Glauber dynamics of the Ising antiferromagnet in a field on the square bilayer

Every site of the square bilayer (each site has 4 in-plane bonds and 1 interlayer bond) has a spin + or −. A configuration's weight has a factor 4/5 per in-plane bond with equal spins, 1/6 per interlayer bond with equal spins and 3 per +. At rate 1 each site is redrawn given the rest. Bound the generator's least nonzero decay rate Δ, for all large periodic systems whose sides are multiples of 6 cells.

All bounds and ranges are rounded outwards (lower limits down, upper ones up). The percentage width comes from the printed bounds.

Dobrushin's bound. A one-site difference between two coupled copies heals at rate 1. It spreads to a neighbour no faster than its influence, the total variation by which it changes that neighbour's law. So Δ ≥ 1 − Σ influence. Throughout, outside neighbours are treated as independent, even if shared or adjacent, which only adds cases. A site's law, as one neighbour (the partner) changes, with one row for each value of its odds:
other neighbours | odds +:− without the partner | P(+) if the partner is +, − | influence (decimals rounded up)
in-plane bond:
in-plane +++, interlayer + | 32:125 | 128/753, 8/33 | 200/2761
in-plane +++, interlayer − | 1152:125 | 4608/5233, 288/313 | 0.0396
in-plane ++−, interlayer + | 2:5 | 8/33, 1/3 | 1/11
in-plane ++−, interlayer − | 72:5 | 288/313, 18/19 | 162/5947
in-plane +−−, interlayer + | 5:8 | 1/3, 25/57 | 2/19
in-plane +−−, interlayer − | 45:2 | 18/19, 225/233 | 81/4427
in-plane −−−, interlayer + | 125:128 | 25/57, 625/1137 | 800/7201
in-plane −−−, interlayer − | 1125:32 | 225/233, 5625/5753 | 0.0121
interlayer bond:
in-plane ++++ | 768:625 | 128/753, 4608/5233 | 0.7106
in-plane +++− | 48:25 | 8/33, 288/313 | 0.6778
in-plane ++−− | 3:1 | 1/3, 18/19 | 35/57
in-plane +−−− | 75:16 | 25/57, 225/233 | 0.5271
in-plane −−−− | 1875:256 | 625/1137, 5625/5753 | 0.4281
With the largest influences rounded up, 1 − (4·0.1111 + 1·0.7106) is about −0.16, so it fails.

Pairs. Minus the generator is a sum H of projectors hₓ = 1 − (conditional average over site x), which commute unless adjacent, so H² ≥ H + Σ{h,h′} over bonds. Also {h,h′} ≥ −c(h + h′), with c the two sites' maximal correlation given the rest. The largest distinct values:
bond | their odds without each other | joint weights | c²
in-plane | 125:128, 125:128 | [[15625,20000], [20000,16384]] | 0.01234
interlayer | 768:625, 768:625 | [[589824,2880000], [2880000,390625]] | 0.5049
So the largest c on each bond equals the largest influence, and this gains nothing on Dobrushin.

The coefficient of h may depend on the other sites, which h leaves alone. An exact check shows {h,h′} + ah + a′h′ ≥ 0 with these a, listed by the site's odds without its partner, for partner +, −:
in-plane bond: 32:125 → 0.062, 0.075; 1152:125 → 0.052, 0.044; 72:5 → 0.035, 0.032; 45:2 → 0.018, 0.028; 125:128 → 0.089, 0.133; 1125:32 → 0.012, 0.019; 2:5 → 0.076, 0.097; 5:8 → 0.086, 0.117
interlayer bond: 768:625 → 0.694, 0.735; 1875:256 → 0.411, 0.868; 48:25 → 0.64, 0.795; 75:16 → 0.503, 0.847; 3:1 → 0.578, 0.844
Over its bonds, a site's a add up, for example, to 0.075 + 3·0.076 + 0.64 = 0.943 amid in-plane +++−, interlayer +; 2·0.097 + 2·0.086 + 0.578 = 0.944 amid in-plane ++−−, interlayer +; 0.044 + 3·0.035 + 0.795 = 0.944 amid in-plane +++−, interlayer −; 2·0.032 + 2·0.018 + 0.844 = 0.944 amid in-plane ++−−, interlayer −; 0.089 + 3·0.117 + 0.503 = 0.943 amid in-plane +−−−, interlayer +; 3·0.028 + 0.012 + 0.847 = 0.943 amid in-plane +−−−, interlayer −; 4·0.133 + 0.411 = 0.943 amid in-plane −−−−, interlayer +. The largest possible sum is 0.944, so Δ ≥ 0.056.

Clusters. A semidefinite program shares the products in H² among the bonds and the connected sets of k sites, so that each set's Σb{h,h′} + Σah is ≥ 0 for every boundary. Then Δ ≥ 1 − Σa, summed over the sets that contain a site.
k | shapes | boundary cases | Δ ≥ (each a constant) | Δ ≥ (each a depends on the neighbours) | unknowns in the latter | seconds
2 | 2 | 51 | fails (≈ −0.15) | 0.0582 | 26 | 0.04
3 | 2 | 427 | fails (≈ −0.017) | 0.0986 | 107 | 1
4 | 7 | 4042 | 0.0768 | 0.122 | 299 | 69
Without the positive products of non-neighbours, k = 4 gives 0.107.

Upper bound. Δ ≤ ⟨H²⟩/⟨H⟩ for any test function. Take Σεₓuₓ, with u = 1, −1 on +, − and ε alternating in sign. With dₓ = hₓuₓ, the ratio is 1 + 2Σ_bonds Re(ε*ε′)⟨dd′⟩/Σ_sites |ε|²⟨d²⟩. Each average lies between its extremes over all boundary conditions of a surrounding patch:
patch | ⟨d²⟩ | ⟨dd′⟩ in-plane | ⟨dd′⟩ interlayer | Δ ≤
10 sites (0.03 s) | 0.418 to 0.668 | 0.0215 to 0.0509 | 0.307 to 0.344 | 0.412
14 sites (0.06 s) | 0.457 to 0.572 | 0.0248 to 0.0433 | 0.315 to 0.339 | 0.276
20 sites (1 s) | 0.476 to 0.569 | 0.028 to 0.0357 | 0.323 to 0.335 | 0.236
Per cell, the last is 1 + (−8·0.028 − 2·0.323)/(2·0.569). So 0.122 ≤ Δ ≤ 0.236, a width of 48% of the upper bound.